The spinless Salpeter equation for a particle of mass 0.5 in a potential that changes its power

In the continuum in three dimensions (ħ = c = 1), H = √(p² + 0.25) + V(r), with V = 0.5r arctan(r). Bound the lowest level E for ℓ = 0, 1 and 2. Gaps are relative to the kinetic energy, without the rest mass.

Bounds are rounded outwards (lower ones down, upper ones up). Gaps and other percentages come from the printed numbers.

Two local substitutes for the root give lower bounds. One is Herbst's inequality, which in the sector ℓ is |p| ≥ C/r with C = 2Γ(ℓ/2 + 1)²/Γ(ℓ/2 + ½)². It's applied after √(p² + 0.25) ≥ s|p| + 0.5√(1 − s²) for any s in [0, 1]. The other uses that the square root is operator monotone: for any φ(r), 0.25 + p² ≥ M = 0.25 + φ′ + (2ℓ + 2)φ/r − φ², so H ≥ V + √M if M ≥ 0. From above, the root lies below each tangent (0.25 + p² + μ²)/(2μ), which gives a Schrödinger operator, and Ritz's method can take it exactly in momentum space. All bounds are proved in interval arithmetic. Brackets show the gap to the best bound on the other side.

For ℓ = 0, where the kinetic energy is about 0.626 (uncertified):
- With C = 2/π and s = 0.82, V + 0.82C/r ≥ 0.9095, with its minimum at r ≈ 0.92, and the mass adds about 0.2862, so E ≥ 1.195 (85%).
- φ = 3.5r/(4 + r²) gives M = 0.25 + 10.5/(4 + r²) − 19.25r²/(4 + r²)² and E ≥ 1.639 (14%), tightest at r ≈ 1.3.
- φ = 3.6r/(4 + r²) − 0.08r/(1 + r²) gives M = 0.25 − 0.24/(1 + r²) + 10.8/(4 + r²) + 0.1536r²/(1 + r²)² + 0.576r²/((1 + r²)(4 + r²)) − 20.16r²/(4 + r²)² and E ≥ 1.646 (13%), tightest at r ≈ 0 and 1.2.
- The best φ solves a Klein–Gordon problem: a validated node count shows 0.25 + p² ≥ max(1.672 − V, 0)², so E ≥ 1.672 (8.4%).
- The nonrelativistic tangent μ = 0.5 adds 0.5 to the level of p² + V, at most 1.5601, so E ≤ 2.061 (62%).
- The tangent μ = 1.15 adds about 0.6837 to the level of p²/2.3 + V, at most 1.1057, so E ≤ 1.790 (19%).
- The radial function e^(−1.2r) has ⟨V⟩ ≈ 0.5974 and ⟨p²⟩ = 1.44, so Jensen's inequality would put its kinetic term below 1.3000. Its momentum density, ∝ p²/(p² + 1.44)⁴, gives about 1.1632, so E ≤ 1.761 (14%).
- Polynomials of 4, 6 and 8 terms times e^(−2r) give E ≤ 1.72457, 1.72440 and 1.72440 (1.1 s).
So 1.672 ≤ E ≤ 1.72440, a gap of 8.4%. The last Ritz step gained under 0.1% of that.

For ℓ = 1, where the kinetic energy is about 0.926 (uncertified):
- With C = π/2 and s = 0.92, V + 0.92C/r ≥ 1.6973, with its minimum at r ≈ 1.4, and the mass adds about 0.1960, so E ≥ 1.893 (45%).
- φ = 4.7r/(4 + r²) gives M = 0.25 + 23.5/(4 + r²) − 31.49r²/(4 + r²)² and E ≥ 2.202 (12%), tightest at r ≈ 1.8.
- φ = 5.6r/(4 + r²) − 0.45r/(1 + r²) gives M = 0.25 − 2.25/(1 + r²) + 28/(4 + r²) + 0.6975r²/(1 + r²)² + 5.04r²/((1 + r²)(4 + r²)) − 42.56r²/(4 + r²)² and E ≥ 2.225 (9.6%), tightest at r ≈ 1.9.
- The best φ gives E ≥ 2.282 (3.4%).
- The nonrelativistic tangent μ = 0.5 adds 0.5 to the level of p² + V, at most 2.3958, so E ≤ 2.896 (66%).
- The tangent μ = 1.45 adds about 0.8112 to the level of p²/2.9 + V, at most 1.5659, so E ≤ 2.378 (10%).
- The radial function r e^(−1.5r) has ⟨V⟩ ≈ 0.87925 and ⟨p²⟩ = 2.25, so Jensen's inequality would put its kinetic term below 1.5812. Its momentum density, ∝ p⁴/(p² + 2.25)⁶, gives about 1.46277, so E ≤ 2.343 (6.6%).
- Polynomials of 4, 6 and 8 terms times r e^(−2.5r) give E ≤ 2.31382, 2.31374 and 2.31374 (1.2 s).
So 2.282 ≤ E ≤ 2.31374, a gap of 3.4%. The last Ritz step gained under 0.1% of that.

For ℓ = 2, where the kinetic energy is about 1.18 (uncertified):
- With C = 8/π and s = 0.95, V + 0.95C/r ≥ 2.301, with its minimum at r ≈ 1.8, and the mass adds about 0.156, so E ≥ 2.45 (31%).
- φ = 10/(5 + r) gives M = 0.25 + 60/(r(5 + r)) − 110/(5 + r)² and E ≥ 2.61 (17%), tightest at r ≈ 1.9.
- φ = 12/(5 + r) − 7.9r e^(−2r) gives M = 0.25 + 72/(r(5 + r)) − 156/(5 + r)² − 55.3e^(−2r) + 15.8r e^(−2r) + 189.6r e^(−2r)/(5 + r) − 62.41r²e^(−4r) and E ≥ 2.741 (5.9%), tightest at r ≈ 2.2.
- The best φ gives E ≥ 2.791 (1.7%).
- The nonrelativistic tangent μ = 0.5 adds 0.5 to the level of p² + V, at most 3.1373, so E ≤ 3.638 (72%).
- The tangent μ = 1.7 adds about 0.9235 to the level of p²/3.4 + V, at most 1.9469, so E ≤ 2.871 (6.8%).
- The radial function r² e^(−1.7r) has ⟨V⟩ ≈ 1.1638 and ⟨p²⟩ = 2.89, so Jensen's inequality would put its kinetic term below 1.7721. Its momentum density, ∝ p⁶/(p² + 2.89)⁸, gives about 1.6703, so E ≤ 2.835 (3.7%).
- Polynomials of 4, 6 and 8 terms times r² e^(−2.5r) give E ≤ 2.81111, 2.81104 and 2.81104 (1.2 s).
So 2.791 ≤ E ≤ 2.81104, a gap of 1.7%. The last Ritz step gained under 0.1% of that.

The step from ℓ = 0 to ℓ = 1 is therefore between 0.557 and 0.642.